Weighted clusters for the spin-1/2 ring-exchange model on a six-coordinated hexagonal net, J = (1, 0.2), K = 0.2

Spins 1/2 sit on an infinite six-coordinated hexagonal net. Its 3D cell has three sites (A1 to A3), and A1(0,0,1) is A1 shifted by (0,0,1) cells. Each cell's nine bonds form two symmetry classes:
class 1, J₁ = 1: A1–A1(0,0,1), A2–A2(0,0,1), A3–A3(0,0,1) (making chains)
class 2, J₂ = 0.2: A1–A2, A1–A2(−1,0,0), A1–A3(0,0,−2), A1–A3(0,1,−2), A2–A3, A2–A3(1,1,0) (making separate nets)
H = Σ J Sᵢ·Sⱼ + K Σ R counts each bond once, with K = 0.2 and ħ = 1. Each cell has a term R on the rings A1–A1(0,0,1)–A2(−1,0,1)–A2(−1,0,0), A1–A1(0,0,1)–A2(0,0,1)–A2, A1–A1(0,0,1)–A3(0,0,−1)–A3(0,0,−2), A1–A1(0,0,1)–A3(0,1,−1)–A3(0,1,−2), A2–A2(0,0,1)–A3(0,0,1)–A3 and A2–A2(0,0,1)–A3(1,1,1)–A3(1,1,0). It is the cyclic permutation of the four spins plus its inverse. Bound the ground-state energy per site, e.

Bounds are rounded outwards (lower ones down, upper ones up), and a tiny safety margin can shift even round values. Unless stated otherwise, gaps and percentages come from the printed numbers.

Let c₁, c₂ be the means of ⟨S·S⟩ over each class and r that of ⟨R⟩ over the rings. Then e = c₁ + 0.4 c₂ + 0.4 r. One bond has S·S = −3/4, 1/4 at total spin 0, 1, with levels −0.75, 0.25 in class 1; −0.15, 0.05 in class 2. R lies between −2 and 2. Term by term, e ≥ −0.75 − 2 × 0.15 − 2 × 0.4 = −1.8500.

Any state bounds e from above. These repeat a unit along the given cell vectors, perhaps with commuting or disjoint gates on top, so that interval arithmetic can evaluate them on the infinite lattice.
optimized unit | repeated by | e ≤
six unentangled spins | (1,0,0) (0,1,0) (0,0,2) | −0.3 + 10⁻⁶
one 12-site cluster | (1,0,0) (0,1,0) (0,0,4) | −0.4476
one 12-site cluster joined by three 4-site gates | (1,0,0) (0,1,0) (0,0,4) | −0.4556

For Anderson's cluster bound, spread one cell's total couplings, 3 for c₁, 1.2 for c₂ and 1.2 for r, over the matching terms in a cluster, to make an operator W. Averaged over its symmetry copies, ⟨W⟩ = 3e in the ground state, so e ≥ λ/3 for its lowest eigenvalue λ. The weights can be tuned, and other terms added with weights that cancel over equivalent places, since neither changes that average. These are six of 49 clusters tried with tuned weights, each the best trade-off of bound and simplicity in its size range, except V, picked as a weaker contrast:
I, a class-1 bond with four of its ten neighbours: A1, A1(0,0,1), A2, A2(−1,0,0), A2(0,0,1), A2(−1,0,1)
II, a square with four of its 16 neighbours: A1, A2, A2(0,0,1), A1(0,0,1), A3, A3(0,0,−1), A2(0,0,−1), A1(0,0,2)
III, a pentagon with six of its 16 neighbours: A1, A2, A3, A3(0,0,−1), A1(0,0,1), A2(0,0,1), A2(0,0,−1), A1(0,0,2), A3(0,0,−2), A1(0,0,−1), A3(0,0,1)
IV, a pentagon with six of its 16 neighbours and two further sites: A1, A2, A3, A3(0,0,−1), A1(0,0,1), A2(0,0,1), A2(0,0,−1), A1(0,0,2), A3(0,0,−2), A1(0,0,−1), A3(0,0,1), A2(0,0,2), A2(0,0,−2)
V, A1 with its six neighbours and six further sites: A1, A1(0,0,1), A1(0,0,−1), A1(0,0,2), A1(0,0,−2), A2, A2(−1,0,0), A3(0,0,−2), A3(0,1,−2), A2(0,0,−1), A3(0,0,−1), A2(−1,0,−1), A3(0,1,−1)
VI, a class-1 bond with its ten neighbours and four further sites: A1, A1(0,0,1), A1(0,0,−1), A1(0,0,2), A2, A2(−1,0,0), A3(0,0,−1), A3(0,1,−1), A2(0,0,1), A2(−1,0,1), A3(0,0,−2), A3(0,1,−2), A3, A2(0,0,−1), A3(0,1,0), A2(−1,0,−1)

The table has certified lower bounds on e, with the number of free weights in brackets. The gap is from a row's best bound to the best trial state's energy, relative to 0.5556, that state's depth below the infinite-temperature energy 0.1.
cluster | sites | bonds by class | equal weights | tuned weights | added pair terms | added four-site terms | gap | seconds
I | 6 | 3+4 | −1.0472 | −1.0184 (2) | −1.0184 (3) | none free | 101% | <0.1
II | 8 | 5+6 | −0.8912 | −0.8565 (5) | −0.8407 (10) | −0.7995 (58) | 62% | 0.3
III | 11 | 8+9 | −0.7960 | −0.7555 (9) | −0.7393 (22) | not run | 51% | 0.5
IV | 13 | 10+11 | −0.7435 | −0.7072 (12) | −0.7009 (33) | not run | 44% | 3
V | 13 | 8+10 | −1.0010 | −0.8009 (4) | −0.7995 (11) | not run | 62% | 1
VI | 16 | 11+16 | −0.7582 | −0.6811 (8) | −0.6735 (22) | not run | 39% | 26
On VI, tuned weights close 25% of the gap from −0.7582 and added pair terms 2.5%. The 11 sites of III beat the 13 of V by 0.0602.

Number the sites of VI from 1 to 16. Each row's terms share its weight evenly.
for | terms | equal weight | mean in a ground state of that W | tuned weight
c₁ | 1–2 | 3/11 | 0.053 | 0.91
c₁ | 1–3, 2–4 | 6/11 | −0.230 | 1
c₁ | 5–9, 6–10, 7–11, 8–12 | 12/11 | −0.521 | 0.43
c₁ | 5–14, 6–16, 7–13, 8–15 | 12/11 | −0.220 | 0.66
c₂ | 1–5, 1–6, 2–7, 2–8 | 0.3 | −0.027 | 0.56
c₂ | 1–11, 1–12, 2–9, 2–10 | 0.3 | −0.184 | 0.47
c₂ | 3–14, 3–16, 4–13, 4–15 | 0.3 | −0.278 | −0.05
c₂ | 5–13, 6–15, 7–14, 8–16 | 0.3 | −0.073 | 0.22
r | 1–2–7–11, 1–2–8–12, 1–2–9–5, 1–2–10–6 | 0.48 | −0.928 | 0.64
r | 2–4–13–7, 2–4–15–8, 3–1–5–14, 3–1–6–16 | 0.48 | −1.125 | 0.45
r | 14–5–13–7, 16–6–15–8 | 0.24 | −0.839 | 0.11
Equal weights let c₁ be −0.521 on 5–9 but 0.053 on the equivalent 1–2. Tuning gives these two terms the weights 0.11 and 0.91, and both means become −0.274 in a mixture of the tuned W's lowest states. For total Sᶻ = 0, 1, 2, 3, 4, W's lowest levels are −2.0433, −2.0433, −2.0072, −1.9518, −1.9005, and no other sector goes below the least of them. With these rounded weights, interval Cholesky factorization proves W ≥ −2.0434, so e ≥ −0.6812. The table's −0.6811 comes from a separate certificate, with the weights tuned to seven decimals.

That optimum still tells apart operators that the lattice makes equivalent. Added terms equalize the sets (a), (b) and (c) in turn, each the best of up to four tried, using eight of the 14 further free weights.
set | added terms | mean just before its turn | weight
(a) | S·S on 1–7, 1–8, 2–5, 2–6 | 0.027 | 0.02
(a) | S·S on 1–14, 1–16, 2–13, 2–15 | 0.029 | −0.06
(a) | S·S on 3–11, 3–12, 4–9, 4–10 | 0.084 | 0.13
(a) | S·S on 5–7, 6–8 | 0.004 | −0.1
(a) | S·S on 9–13, 10–15, 11–14, 12–16 | 0.045 | 0.01
(b) | S·S on 1–9, 1–10, 2–11, 2–12 | 0.029 | 0.13
(b) | S·S on 3–5, 3–6, 4–7, 4–8 | 0.018 | 0.04
(b) | S·S on 13–14, 15–16 | −0.047 | −0.17
(c) | S·S on 5–6, 7–8 | −0.002 | −0.09
(c) | S·S on 9–10, 11–12 | 0.046 | 0.03
(c) | S·S on 13–15, 14–16 | 0.083 | 0.06
The eleven earlier weights are now 0.92, 1.03, 0.46, 0.59, 0.7, 0.64, −0.08, −0.06, 0.63, 0.45, 0.12. With this rounding, W ≥ −2.0273, so e ≥ −0.6758, a gain of 0.0054. With unrounded weights, the three steps bring 37%, 39% and 24% of the gain. The table's −0.6735 comes from a separate certificate, with all 22 free weights tuned to seven decimals.

The best lower bound is the table's entry for VI with added pair terms, whose certificate isn't printed. So −0.6735 ≤ e ≤ −0.4556, which is 0.1556 to 0.3735 below the unentangled state's −0.3. Diagonalizing 18 sites with periods (1,1,−2) (1,0,2) (0,1,2) gives an uncertified −0.5215.
uncertified mean | optimum of cluster VI | best trial state | difference × coefficient in e
c₁ | −0.2699 | −0.3482 | −0.0783
c₂ | −0.0877 | −0.0125 | 0.0301
r | −0.9210 | −0.2560 | 0.2660
The last column adds up to 0.2178, which differs from cluster VI's gap of 0.2179 owing to rounding.

Retuning cluster IV, without added terms, at other values of K gives these bounds, beside its uncertified means:
K | e ≥ | c₁ | c₂ | r
−0.4 | −1.2501 | 0.25 | 0.25 | 2.00
−0.2 | −0.7795 | −0.37 | −0.18 | 0.83
0 | −0.5063 | −0.45 | −0.14 | 0.35
0.4 | −1.1384 | −0.21 | −0.12 | −1.10
0.6 | −1.5838 | −0.19 | −0.13 | −1.12
1 | −2.4841 | −0.18 | −0.13 | −1.13
Used as a trial state at another K, the original ground state has energy e + (2r)(K − 0.2), which can't be below that row's bound. Since e ≤ −0.4556, K = 1 gives r ≥ (−2.4841 + 0.4556)/1.6 ≥ −1.268 and K = 0 gives r ≤ (−0.5063 + 0.4556)/(−0.4) ≤ 0.127.